Extended Bose–Hubbard model on the striped square lattice at filling 1

Each site of the infinite striped square lattice (rows of A sites alternate with rows of B sites) holds any number of bosons, n = b†b. An A site (1/2 of all) has 2 AA bonds and 2 AB bonds, and a B site has 2 AB bonds and 2 BB bonds.
H = −Σ_AA K_ij − Σ_AB K_ij − 2 Σ_BB K_ij + Σ_AA n_i n_j + Σ_AB n_i n_j + 2 Σ_BB n_i n_j + Σ u_i, with K_ij = b_i†b_j + h.c. and u = (5/2)n(n − 1), to which B sites add n.
Bound e, the lowest energy per site at mean density ⟨n⟩ = 1.

Bounds and percentage ranges are rounded outwards (lower ends down, upper ends up). Gaps and other percentages come from the printed numbers.

Anderson's bound writes H as a sum of overlapping cluster Hamiltonians h, each at least its lowest level. A chemical potential handles the density: replacing u by v = u − n shifts e by −1. Each h conserves N = Σ n, so small N can be diagonalized (levels at or near the minimum are rounded down, to certified floors). For the tail of large N, h is bounded by a sum of one-site floors, since ±K_ij ≤ n_i + n_j, and n_i n_j ≥ 0.
An AA bond has h = −K₁₂ + n₁n₂ + ¼(v₁ + v₂). On |1, 1⟩, |2, 0⟩ (symmetrized) it is [1/2, −2; −2, 3/4]. For N = 0…4 the lowest levels are 0, −1.25, −1.379, −0.386, 1.729. For whole n the floor is 0.625n² − 1.875n ≥ 1.2n − 3.65 on each end, so h ≥ 1.2N − 7.3, which is at least −1.3 from N = 5 on.
An AB bond, from A to B, has h = −K₁₂ + n₁n₂ + ¼v₁ + (1/6)v₂. On |0, 2⟩, |1, 1⟩, |2, 0⟩ it is [5/6, −√2, 0; −√2, 3/4, −√2; 0, −√2, 3/4]. For N = 0…5 the lowest levels are 0, −1.133, −1.2298, −0.323, 1.559, 4.389. For whole n the floor is 0.625n² − 1.875n ≥ n − 3.25 on A and (5/12)n² − (17/12)n ≥ n − 3.5 on B, so h ≥ N − 6.75, which is at least −0.75 from N = 6 on.
A BB bond has h = −2K₁₂ + 2n₁n₂ + (1/3)(v₁ + v₂). On |1, 1⟩, |2, 0⟩ (symmetrized) it is [2, −4; −4, 5/3]. For N = 0…5 the lowest levels are 0, −2, −2.1702, −0.511, 2.977, 8.294. For whole n the floor is (5/6)n² − (17/6)n ≥ 2n − 7 on each end, so h ≥ 2N − 14, which is at least −2 from N = 6 on.
So e ≥ 1 + 1/2 × (−1.379) − 1.2298 + 1/2 × (−2.1702) ≥ −2.005.

For the star of bonds around an A site, let h be 0.62u − 2.08n at the centre, plus the mean of 0.2u − 0.94n − K + n n_centre over its 2 AA neighbours, plus the mean of 0.07u − 0.27n − 0.86K + 0.66n n_centre over its 2 AB neighbours. For N = 0…8 the lowest levels are 0, −2.483, −3.356, −3.812, −4.051, −4.1478, −4.136, −4.034, −3.853, and none is below −3.597 from there to N = 27. For whole n the floor is 1.55n² − 5.49n ≥ 1.2n − 7.18 on the centre, 0.25n² − 1.22n ≥ 1.2n − 5.85 on each of 2 tips and 0.0875n² − 0.6175n ≥ 1.2n − 9.425 on each of 2 tips, so h ≥ 1.2N − 37.73, which is at least −4.13 from N = 28 on.
For the star of bonds around a B site, let h be 0.74u − 2.94n at the centre, plus the mean of 0.18u − 0.81n − 1.14K + 1.34n n_centre over its 2 AB neighbours, plus the mean of 0.19u − 0.62n − 2K + 2n n_centre over its 2 BB neighbours. For N = 0…8 the lowest levels are 0, −3.126, −4.363, −4.89, −5.094, −5.0964, −4.941, −4.651, −4.24, and none is below −3.715 from there to N = 26. For whole n the floor is 1.85n² − 7.19n ≥ 1.4n − 9.78 on the centre, 0.225n² − 1.2n ≥ 1.4n − 7.5 on each of 2 tips and 0.2375n² − 1.4525n ≥ 1.4n − 8.565 on each of 2 tips, so h ≥ 1.4N − 41.91, which is at least −4.11 from N = 27 on.
The stars add up to H with u replaced by u − 3.83n, so e ≥ 3.83 + 1/2 × (−4.1478) + 1/2 × (−5.0964) ≥ −0.793.

Trial states bound e from above. The best Gutzwiller product of one-site states that was found has probabilities P(0), P(1), … ≈ 0.202, 0.535, 0.231, 0.030, 0.002, <0.001, … with |⟨b⟩| = 0.98 on A, and 0.320, 0.481, 0.174, 0.024, 0.001, <0.001, … with |⟨b⟩| = 0.93 on B. From its unrounded amplitudes, on-site energy 1.916, neighbours' interaction 2.412 and hopping −4.503 give e ≤ −0.175. Products of clusters of 2 sites, holding 1/2 of the AA bonds and 1/2 of the BB bonds, give −0.267. Those of 4 sites, holding 3/4 of the AA bonds and 3/4 of the BB bonds, give −0.318.

In the table, a cluster's bonds first have equal weights within a class, each with its share of its ends. Then each u, n, K_ij and n_i n_j gets its own weight. The chemical potential is optimized for every entry. Sectors up to the listed N are certified one by one, on symmetric states, which hold the lowest level by Perron–Frobenius. An asterisk means that the tail's floor is reached, so a higher N could do better. Gaps from the reweighted bounds to −0.318 are relative to T = 4.51, the size of the hopping energy in the cluster product.
clusters | sites | N ≤ | states in the largest sector | e ≥ (equal) | e ≥ (reweighted) | gap | seconds
bonds | 2, 2, 2 | 24 | 25 | −2.004 | −2.001 | 37% | 0.3
4-rings | 4 | 15 | 408 | −1.109 | −1.109 | 18% | 0.4
stars | 5, 5 | 32 | 16473 | −0.836 | −0.792 | 11% | 36
two 4-rings on one bond | 6, 6, 6 | 22 | 40690 | −0.902* | −0.819* | 11% | 40

Once averaged over the lattice's symmetries, a state has the same ⟨n⟩, ⟨u⟩ and ⟨K⟩ throughout each class, and reweighting exploits that. The optimum of the equally weighted stars has these uncertified averages:
part | averages | its best share of the class's u or K
α: 1 A site of degree 4 | ⟨n⟩ = 1.07, ⟨u⟩ = 1.67 | 0.62
β: 2 A sites of degree 1 | ⟨n⟩ = 1.07, ⟨u⟩ = 1.37 | 0.20
γ: 2 B sites of degree 1 | ⟨n⟩ = 0.90, ⟨u⟩ = 1.91 | 0.07
2 AA bonds α–β | ⟨K⟩ = 2.00 | 1.00
2 AB bonds α–γ | ⟨K⟩ = 1.88 | 0.43
δ: 1 B site of degree 4 | ⟨n⟩ = 0.92, ⟨u⟩ = 2.34 | 0.74
ε: 2 A sites of degree 1 | ⟨n⟩ = 1.09, ⟨u⟩ = 1.31 | 0.18
ζ: 2 B sites of degree 1 | ⟨n⟩ = 0.95, ⟨u⟩ = 2.13 | 0.19
2 AB bonds δ–ε | ⟨K⟩ = 1.84 | 0.57
2 BB bonds δ–ζ | ⟨K⟩ = 1.84 | 1.00
After reweighting, ⟨u⟩ = 1.48 on A sites, ⟨u⟩ = 2.25 on B sites, ⟨K⟩ = 1.99 on AA bonds, ⟨K⟩ = 1.89 on AB bonds and ⟨K⟩ = 1.85 on BB bonds. Leaving the weights of n, of u or of the bonds unoptimized gives −0.811, −0.824 or −0.796. With all weights free, also making equivalent sites agree on every P(n) up to n = 4 adds nothing visible. Thus −0.792 ≤ e ≤ −0.318, and the Gutzwiller bound is too high by 3.1% to 14% of T.

With the hopping scaled by s, using reweighted 4-rings:
s | e ≥ | Gutzwiller e ≤ | its largest |⟨b⟩|
1/4 | 2.217 | 2.771 | 0.78
1/2 | 1.176 | 1.937 | 0.92
3/4 | 0.056 | 0.923 | 0.97
5/4 | −2.304 | −1.321 | 0.98
3/2 | −3.520 | −2.499 | 0.98
2 | −5.993 | −4.917 | 1.01
As e is concave in s, the true hopping energy at s = 1 is at least (−5.993 + 0.318)/1 = −5.675 and at most (−0.318 − 2.217)/0.75 = −3.38.